The order of the low levels of two electrons on charges 1, 1/2 and 1/2 (equilateral triangle, R = 2 bohr)

Two electrons move in the continuum around fixed point charges: X(1), X(2) and X(3) form an equilateral triangle of side R, where R = 2. In atomic units Ĥ = h₁ + h₂ + 1/r₁₂, with h = −∇²/2 − 1/r_X(1) − (1/2)/r_X(2) − (1/2)/r_X(3). Energies omit the Coulomb energy among the centres, (1/4)/2 + 2·(1/2)/2 = 0.625. The point group is C2v, with X(1) at (0, 0, 0.87), X(2) at (0, 1.00, −0.87) and X(3) at (0, −1.00, −0.87). Levels are numbered 1¹A₁, 2¹A₁, … in each sector. How much of their order can be proved?

Bounds are rounded outwards (lower ones down, upper ones up). Gaps come from the printed numbers.

The states of h below −0.096 are counted by the eigenvalues above 1 of its Birman–Schwinger kernel. Expanding that in 1518 Sturmians, with a bound on the rest, shows that eigenvalue number 31 is at most 0.932, so there are only 30: 13×a₁ + 7×b₂ + 7×b₁ + 3×a₂. Gaussian orbitals |i⟩ approximate those, and 5×a₁ + 3×b₁ + 2×b₂ + a₂ more allow for correlation. Bounds on their residuals prove h ≥ Σ eᵢ|i⟩⟨i| − 0.096(1 − P), where P projects on all 41. These are the main ones used below, with their radius about the centre of charge, their mean inverse distance from each kind of centre (which shows where they sit) and their e:

orbital | √⟨r²⟩ | ⟨1/r_X(1)⟩ | ⟨1/r_X(2)⟩ | e
1a₁ | 1.61 | 0.98 | 0.60 | −1.0297
2a₁ | 2.60 | 0.57 | 0.53 | −0.5474
1b₂ | 2.94 | 0.41 | 0.48 | −0.4779
1b₁ | 3.31 | 0.38 | 0.35 | −0.4175
3a₁ | 4.6 | 0.33 | 0.27 | −0.3492

Without repulsion a configuration has its bare energy, the sum of its e. A state with an electron outside P is only known to lie above −1.0297 − 0.096 = −1.1257, a ceiling on every bound from these orbitals. Bazley's projection restores part of the repulsion: by Cauchy–Schwarz, 1/r₁₂ is at least the operator that is (Q r₁₂ Q)⁻¹ on a set Q of configurations and 0 elsewhere, so that replacement lowers every level. Here Q holds all 1681 products, and the true Ĥ in the same space gives upper bounds (20 s). Each gap is relative to the level's distance below the one-electron ion at −1.029.

level | leading configuration (uncertified) | its bare energy | lower | upper | gap
1¹A₁ | (1a₁)² 88% | −1.0297 − 1.0297 = −2.0594 | −1.521 | −1.502 | 4.0%
1³A₁ | 1a₁ 2a₁ 90% | −1.0297 − 0.5474 = −1.5771 | −1.246 | −1.242 | 1.9%
1³B₂ | 1a₁ 1b₂ 85% | −1.0297 − 0.4779 = −1.5076 | −1.198 | −1.194 | 2.4%
2¹A₁ | 1a₁ 2a₁ 50% | −1.0297 − 0.5474 = −1.5771 | −1.171 | −1.163 | 6.0%
1³B₁ | 1a₁ 1b₁ 78% | −1.0297 − 0.4175 = −1.4472 | −1.164 | −1.161 | 2.3%
1¹B₂ | 1a₁ 1b₂ 60% | −1.0297 − 0.4779 = −1.5076 | −1.162 | −1.156 | 4.7%
2³A₁ | 1a₁ 3a₁ 77% | −1.0297 − 0.3492 = −1.3789 | −1.156 | −1.153 | 2.4%
1¹B₁ | 1a₁ 1b₁ 57% | −1.0297 − 0.4175 = −1.4472 | −1.145 | −1.142 | 2.7%
3¹A₁ | 1a₁ 3a₁ 55% | −1.0297 − 0.3492 = −1.3789 | −1.140 | −1.135 | 4.7%

The same calculation puts every other level at −1.126 or above, so exactly 5·1 + 4·3 = 17 states lie lower, counting each level's spin and spatial degeneracy. The proved order is 1¹A₁ < 1³A₁ < 1³B₂ < {2¹A₁, 1³B₁, 1¹B₂, 2³A₁} < 1¹B₁ < 3¹A₁, with chains of overlapping enclosures in braces. Within braces, 2¹A₁ lies below 1¹B₂ and 2³A₁; 1³B₁ lies below 2³A₁. Repulsion puts 1³B₂ below 2¹A₁, although 1a₁ 1b₂ starts 0.0695 above 1a₁ 2a₁.

Separate Temple–Lehmann bounds with correlated Gaussians narrow 1¹A₁ to [−1.50469548, −1.50469259], 1³A₁ to [−1.2430207, −1.2429836] and 1³B₂ to [−1.1950004, −1.1949476].

Where one configuration makes up at least half of both a triplet and a singlet of the same symmetry, the best of these enclosures test Hund's rule. The means are those of the pure configuration in each spin:

configuration | levels | ⟨r₁₂⟩ | ⟨1/r₁₂⟩ | singlet − triplet | lower level
1a₁ 2a₁ | 1³A₁, 2¹A₁ | 3.17, 2.50 | 0.367, 0.553 | [0.0719836, 0.0800207] | triplet
1a₁ 1b₂ | 1³B₂, 1¹B₂ | 3.35, 2.85 | 0.350, 0.463 | [0.0329476, 0.0390004] | triplet
1a₁ 1b₁ | 1³B₁, 1¹B₁ | 3.58, 3.20 | 0.329, 0.408 | [0.016, 0.022] | triplet
1a₁ 3a₁ | 2³A₁, 3¹A₁ | 4.50, 4.40 | 0.259, 0.316 | [0.013, 0.021] | triplet